Pairing of 21 active electrons in Hückel levels of a truncated icosahedron: quasi-spin bounds

Above a frozen core, the model keeps four levels (g_g+h_g, h_u, t_1u, t_1g) at ε = 0, 0.38, 1.14, 1.38 (in model units), with room for 9, 5, 3, 3 time-reversed pairs. Of the 21 electrons, one in g_g+h_g stays unpaired (seniority 1), and its fixed energy 0 is left out. With p_j pairs in level j, and S₊ = Σ S_j₊ creating a pair in any state,
H = 0.76 p₂ + 2.28 p₃ + 2.76 p₄ − G S₊S₋, G = 0.08.
Bound the lowest energy E in this sector.

Bounds are rounded outwards (lower ones down, upper ones up), and the terms that go into them to the safe side. Gaps come from the printed numbers, unless stated otherwise.

Blocking leaves Ω = 8, 5, 3, 3 places for 10 pairs. The levels are quasi-spins 4, 5/2, 3/2, 3/2, with S_j₊S_j₋ = p_j(Ω_j − p_j + 1). The Fermi sea p = (8, 2, 0, 0) gives E ≤ 1.52 − 0.08·(8·1 + 2·4) = 0.24. The total quasi-spin is ≤ 19/2, so its Casimir gives S₊S₋ ≤ 10·10 = 100 and E ≥ 1.52 − 0.08·100 = −6.48. The state φ that attains 100 fills each level to 10/19, and has energy (10/19)·18.92 − 8 ≤ 1.958.

Schur complement. The state φ draws 10 of 19 places without replacement, so its energy variance is (10·9/18)·[41.336/19 − (18.92/19)²] ≤ 5.92. Orthogonal to φ the quasi-spin is ≤ 17/2, so S₊S₋ ≤ 9·9 and H ≥ 1.52 − 0.08·81 = −4.96. With φ's energy rounded down, the lower root of (1.9578 − E)(−4.96 − E) = 5.92 gives E ≥ −5.731.

Pair vibrations (RPA). Close the lowest two levels, with 13 pairs and energy 3.8. Let b = S_j₋/√Ω_j above and S_j₊/√Ω_j below. Then b†b is at most the number of excitations and [b, b†] ≤ 1, so Bogoliubov's sum of squares for true bosons, if stable, still bounds H from below. Give the bosons the coupling 0.05, and bound the other 0.03 of G by the Casimir. The modes solve
8/z + 5/(z − 0.76) + 3/(2.28 − z) + 3/(2.76 − z) = 1/0.05.
At z = 1.3329 the left side is at most 6.0020 + 8.7276 + 3.1676 + 2.1022 < 1/0.05, so this chemical potential is stable, and the roots below that are ≤ 0.2872 and 1.3329. Their shifts from the closed levels give the zero-point energy, and the three missing pairs count at the chemical potential, so E ≥ 3.8 − 3·1.3329 − (0.2872 − 0) − (1.3329 − 0.76) − 0.03·100 ≥ −4.059.

Barta. No off-diagonal element of H is positive, so E is at least the least local energy Hψ/ψ of any ψ > 0. With the amplitude Π x_j^p_j on each placement of the 10 pairs, Hψ/ψ = Σ 2ε_j p_j − G[10 + (Σ p_j/x_j)(Σ (Ω_j − p_j) x_j)]. For x = 1, 0.554, 0.295, 0.262, the five lowest of the 91 fillings p and the highest are
(0, 4, 3, 3): 18.16 − 0.08·(10 + 28.8401·8.554) ≥ −2.376
(8, 2, 0, 0): 1.52 − 0.08·(10 + 11.6102·3.333) ≥ −2.376
(0, 5, 3, 2): 16.16 − 0.08·(10 + 26.8284·8.262) ≥ −2.373
(7, 3, 0, 0): 2.28 − 0.08·(10 + 12.4152·3.779) ≥ −2.274
(0, 5, 2, 3): 16.64 − 0.08·(10 + 27.2554·8.295) ≥ −2.247
(6, 0, 1, 3): 10.56 − 0.08·(10 + 20.8403·5.36) ≥ 0.823
So E ≥ −2.376.

Two-level pieces. Write H as a sum of three pieces, each with one step of the spectrum and a share of G, so that E is at least the sum of their minima. With q pairs above level k, a piece is tridiagonal in q, for two quasi-spins that Perron–Frobenius makes maximal.
k | piece | quasi-spins | q | lowest ≥
1 | 0.76 q − 0.0304 S₊S₋ | 4, 11/2 | 2 to 10 | 0.1919
2 | 1.52 q − 0.0488 S₊S₋ | 13/2, 3 | 0 to 6 | −2.4898
3 | 0.48 q − 0.0008 S₊S₋ | 8, 3/2 | 0 to 3 | −0.0563
Piece 2 has diagonal (−1.952, −0.9688, 0.2096, 1.5832, 3.152, 4.916, 6.8752) and off-diagonal −0.0488·(√240, √450, 24, √588, √480, √270). Shifted by 2.4898, its pivots are 0.538, 0.458, 0.361, 0.272, 0.487, 5.06, 9.2 > 0.
Piece 3 has diagonal (−0.056, 0.42, 0.8992, 1.3816) and off-diagonal −0.0008·(√210, √288, √216). Shifted by 0.0563, its pivots are 0.000300, 0.0283, 0.949, 1.4 > 0.
Summing all three, E ≥ −2.355.

The projected BCS state (S₁₊ + 0.57 S₂₊ + 0.19 S₃₊ + 0.16 S₄₊)¹⁰|blocked⟩/10! has a squared norm of about 10.9, the t¹⁰ coefficient of (1 + t)⁸ (1 + 0.3249 t)⁵ (1 + 0.0361 t)³ (1 + 0.0256 t)³. It has ⟨p⟩ ≈ 6.54, 2.87, 0.342, 0.249 and, from unrounded values, Σ 2ε_j⟨p_j⟩ ≤ 3.64477 and ⟨S₊S₋⟩ ≥ 65.44946, so E ≤ 3.64477 − 0.08·65.44946 ≤ −1.5911. Barta's least and greatest local energies Hψ/ψ for a converged ψ > 0 (91 components, 20 ms) give −1.6003 ≤ E ≤ −1.6002, with ⟨p⟩ ≈ 6.56, 2.84, 0.355, 0.236. That upper bound is a gain of 1.8402 on the sea, of which this projected state misses 0.49%.

The column G = 0.08 gives the gap from each lower bound above to −1.6002, as a share of that gain. The other two use their own gains, and retuned, unrounded bounds.
method | G = 0.02 | G = 0.08 | G = 0.32 | time
Casimir | 2206% | 265% | 38% | <1 ms
Schur | 2615% | 224% | 15% | <1 ms
bosons | 154% | 134% | 26% | 80 ms
Barta | 244% | 42% | 2.6% | 20 ms
two-level pieces | 435% | 41% | 1.6% | 40 ms